Delsarte–Yudin and Cohn–Woo three-point bounds for 24 particles on the sphere S² with the logarithmic repulsion −ln r

N = 24 classical particles lie on the unit sphere in ℝ³, and r is the chord between two. The energy E sums −ln r over all 276 pairs, and E₀ is its minimum.

Bounds are rounded outwards (lower ones down, upper ones up). The percentages that pairs and triples leave or close come from the printed bounds.

With t = x·y = 1 − r²/2, a pair has f(t) = −½ ln(2 − 2t). The zonal polynomials of S² are P₁ = t, P₂ = (3t² − 1)/2, P₃ = (5t³ − 3t)/2, P₄ = (35t⁴ − 30t² + 3)/8, P₅ = (63t⁵ − 70t³ + 15t)/8, P₆ = (231t⁶ − 315t⁴ + 105t² − 5)/16, P₇ = (429t⁷ − 693t⁵ + 315t³ − 35t)/16, … By the addition theorem, each structure factor S_k = 1 + (1/12) Σ_pairs P_k(t) is a sum of squares. For h = Σ c_k P_k,
E = 288 c₀ − 12 h(1) + Σ_pairs (f − h) + 12 Σ_(k≥1) c_k S_k,
so E₀ ≥ 288 c₀ − 12 h(1) if h ≤ f and c₁, c₂, … ≥ 0.

Where should h touch f? The uniform moments are ⟨t^j⟩ = 0, 1/3, 0, 1/5, 0, 1/7, 0, 1/9, … If S₁ to S_m vanished, a particle's 23 partners would have Σ t^j = 24⟨t^j⟩ − 1 = −1, 7, −1, 19/5, −1, 17/7, −1, 5/3, … up to j = m. Rule m, the Gauss or Radau quadrature for these sums, puts w partners at each root t of a polynomial. As f's derivatives are nonnegative, its Hermite interpolant there is an h ≤ f. Each has c_k ≥ 0, and proves E₀ ≥ 12 Σ w f. The last column is the rule's own 1 + Σ w P_(m+1)(t), which no real configuration can make negative. All entries are calculated from the unrounded t and w.
m | polynomial | t (w) | f(t) | lower bound | S_(m+1)
1 | 23t + 1 | −1/23 (23) | −0.3679 | −101.6 | −10
2 | (t + 1)(11t − 3) | −1 (5.71), 3/11 (17.29) | −0.6931, −0.1873 | −86.4 | −11
3 | 10t² + t − 3 | −3/5 (11.36), 1/2 (11.64) | −0.5816, 0 | −79.31 | −7.0
4 | (t + 1)(15t² − 4t − 3) | −1 (2.5), −1/3 (11.57), 3/5 (8.93) | −0.6931, −0.4904, 0.1116 | −76.94 | −6.7
5 | 25t³ + 5t² − 13t − 1 | −0.792 (6.14), −0.076 (9.94), 0.668 (6.91) | −0.6384, −0.3830, 0.2048 | −75.761 | −4.2
6 | (t + 1)(35t³ − 5t² − 15t + 1) | −1 (1.33), −0.621 (7.07), 0.066 (8.64), 0.698 (5.95) | −0.6931, −0.5881, −0.3125, 0.2523 | −75.383 | −2.8
7 | 70t⁴ + 35t³ − 45t² − 15t + 3 | −0.891 (3.3), −0.465 (6.62), 0.146 (7.55), 0.710 (5.52) | −0.6651, −0.5375, −0.2679, 0.2728 | −75.2743 | 0.88
At m = 8, the rule has a root outside (−1, 1). Rule 7 has S₉ = 7.4, S₁₀ = 0.36, S₁₁ = −2.2, S₁₂ = 1.2, S₁₃ = −0.013. Imposing S_k ≥ 0 up to k = 24 gives −75.2558.

For an explicit h of degree 6, round the nodes to −1, −0.6, −0.6, 0.1, 0.1, 0.7, 0.7 (doubled where h is tangent). Calculated unrounded and shown to 5 decimals, f's divided differences are
order 0: −0.69315, −0.58158, −0.58158, −0.29389, −0.29389, 0.25541, 0.25541
order 1: 0.27893, 0.3125, 0.41097, 0.55556, 0.91551, 1.66667
order 2: 0.08393, 0.14068, 0.20654, 0.59992, 1.25193
order 3: 0.05159, 0.0941, 0.3026, 1.08667
order 4: 0.03864, 0.16039, 0.60313
order 5: 0.07162, 0.34057
order 6: 0.15821
h = −0.69315 + 0.27893(t + 1) + 0.08393(t + 1)(t + 0.6) + 0.05159(t + 1)(t + 0.6)² + 0.03864(t + 1)(t + 0.6)²(t − 0.1) + 0.07162(t + 1)(t + 0.6)²(t − 0.1)² + 0.15821(t + 1)(t + 0.6)²(t − 0.1)²(t − 0.7)
= −0.34682 + 0.50435t + 0.23754t² + 0.09959t³ + 0.13916t⁴ + 0.27729t⁵ + 0.15821t⁶
= −0.21721 + 0.68295 P₁ + 0.31322 P₂ + 0.16308 P₃ + 0.08112 P₄ + 0.03521 P₅ + 0.01096 P₆.
Here f − h = (t + 1)(t + 0.6)²(t − 0.1)²(t − 0.7)² f⁽⁷⁾(ξ)/5040 ≥ 0, h(1) = 1.0693 and E₀ ≥ −75.39.

Could real particles follow rule 7? Call its shells A, B, C, D. The polynomials ℓ_a = Σ ℓ_ak P_k that are 1 on shell a and 0 on the others are 0.1163 − 0.432 P₁ + 0.3686 P₂ − 0.5656 P₃, 0.3397 − 0.1935 P₁ + 0.0765 P₂ + 1.3084 P₃, 0.2211 − 0.1432 P₁ − 1.2044 P₂ − 1.1193 P₃, 0.3229 + 0.7687 P₁ + 0.7594 P₂ + 0.3765 P₃. Sums of their products would be uniform averages, so a pair in shell c, at t, would carry 24 Σ ℓ_ak ℓ_bk P_k(t)/n_k − ℓ_a(1)δ_bc − ℓ_b(1)δ_ac triangles with the other sides a and b, where n_k = 1, 3, 5, 7 counts harmonics. The table uses the unrounded t and ℓ, and takes each triangle on one of its sides.
ab on c | Gram determinant | count
AA on A | −2.796 | −0.003
AB on A | −1.542 | 0.01
AC on A | −0.378 | 0.013
AD on A | 0.036 | 2.284
BB on A | −0.611 | −0.012
BC on A | 0.089 | 3.468
BD on A | 0.074 | 3.157
CC on A | 0.126 | 3.982
CD on A | −0.504 | 0.089
DD on A | −1.702 | −0.007
BB on B | 0.151 | 2.182
BC on B | 0.609 | 1.783
BD on B | 0.37 | 1.663
CC on B | 0.722 | 1.789
CD on B | 0.162 | 2.25
DD on B | −0.694 | 0.035
CC on C | 0.943 | 1.523
CD on C | 0.483 | 1.717
DD on C | 0.117 | 1.793
DD on D | 0.203 | 2.033
The count is negative for AA on A, BB on A and DD on A. The count is positive, although a negative determinant forbids the triangle, for AB on A, AC on A, CD on A and DD on B.

For three distinct particles x, y, z let u = x·y, v = x·z, p = y·z − uv and q = (1 − u²)(1 − v²). The zonal polynomials of the azimuths about x become Q₀ = 1, Q₁ = p, Q₂ = 2p² − q, Q₃ = 4p³ − 3pq, Q₄ = 8p⁴ − 8p²q + q², Q₅ = 16p⁵ − 20p³q + 5pq², … Averaged over triples, M_k[i, j] = 22⟨u^i v^j Q_k⟩ + ⟨u^(i+j) (1 − u²)^k⟩ is positive semidefinite, by the same addition theorem, and the Gram determinant requires q ≥ p². A semidefinite program adds this up to total degree D, and interval arithmetic verifies its bound.
D | moments | nearest shells t (w) with w > 0.06, uncertified | lower bound | seconds
14 | 146 | …, −0.61 (2.8), −0.42 (4.2), 0.06 (4.8), 0.26 (3.2), 0.71 (5.4) | −75.2557 | 3.7
16 | 203 | …, 0.05 (3.9), 0.22 (3.6), 0.43 (0.3), 0.71 (5.1), 0.76 (0.2) | −75.2506 | 21

The best of 1000 numerical descents has, numerically, the point group O and the same distances around every particle, with t from −0.964 to 0.744. Its verified energy gives −75.2506 ≤ E₀ ≤ −75.2139. Random positions average −53.31, so the correlation energy (the amount that the upper bound saves) is 21.90. Pairs alone leave 0.19% of the correlation energy. Triples close 0.2% of that at D = 14 and 12.4% at D = 16, leaving 0.17%.

At D = 16 the gain over pairs (uncertified) falls to 93% without q ≥ p², 91% without M₀, 24% without M₁, 38% without M₂, 23% without M₃ and 94% without M₄. It stays above 95% without M₅. These tests don't cover the other constraints. S₁ to S₁₀ are 0, 0, 0, 0, 0, 0.0010, 0, 1.7, 5.7, 0.28 in the relaxed optimum (where 0 means under 10⁻⁴) and 0, 0, 0, 0.0025, 0, 0.021, 0, 2.5, 4.1, 0.78 in the trial. On the trial, the certificate's slack comes from penalized triangles (73%), the S_k (10%) and smaller terms (17%). No pair's slack can exceed the gap, so interval bounds on it show that a ground state has every r ≥ 0.34.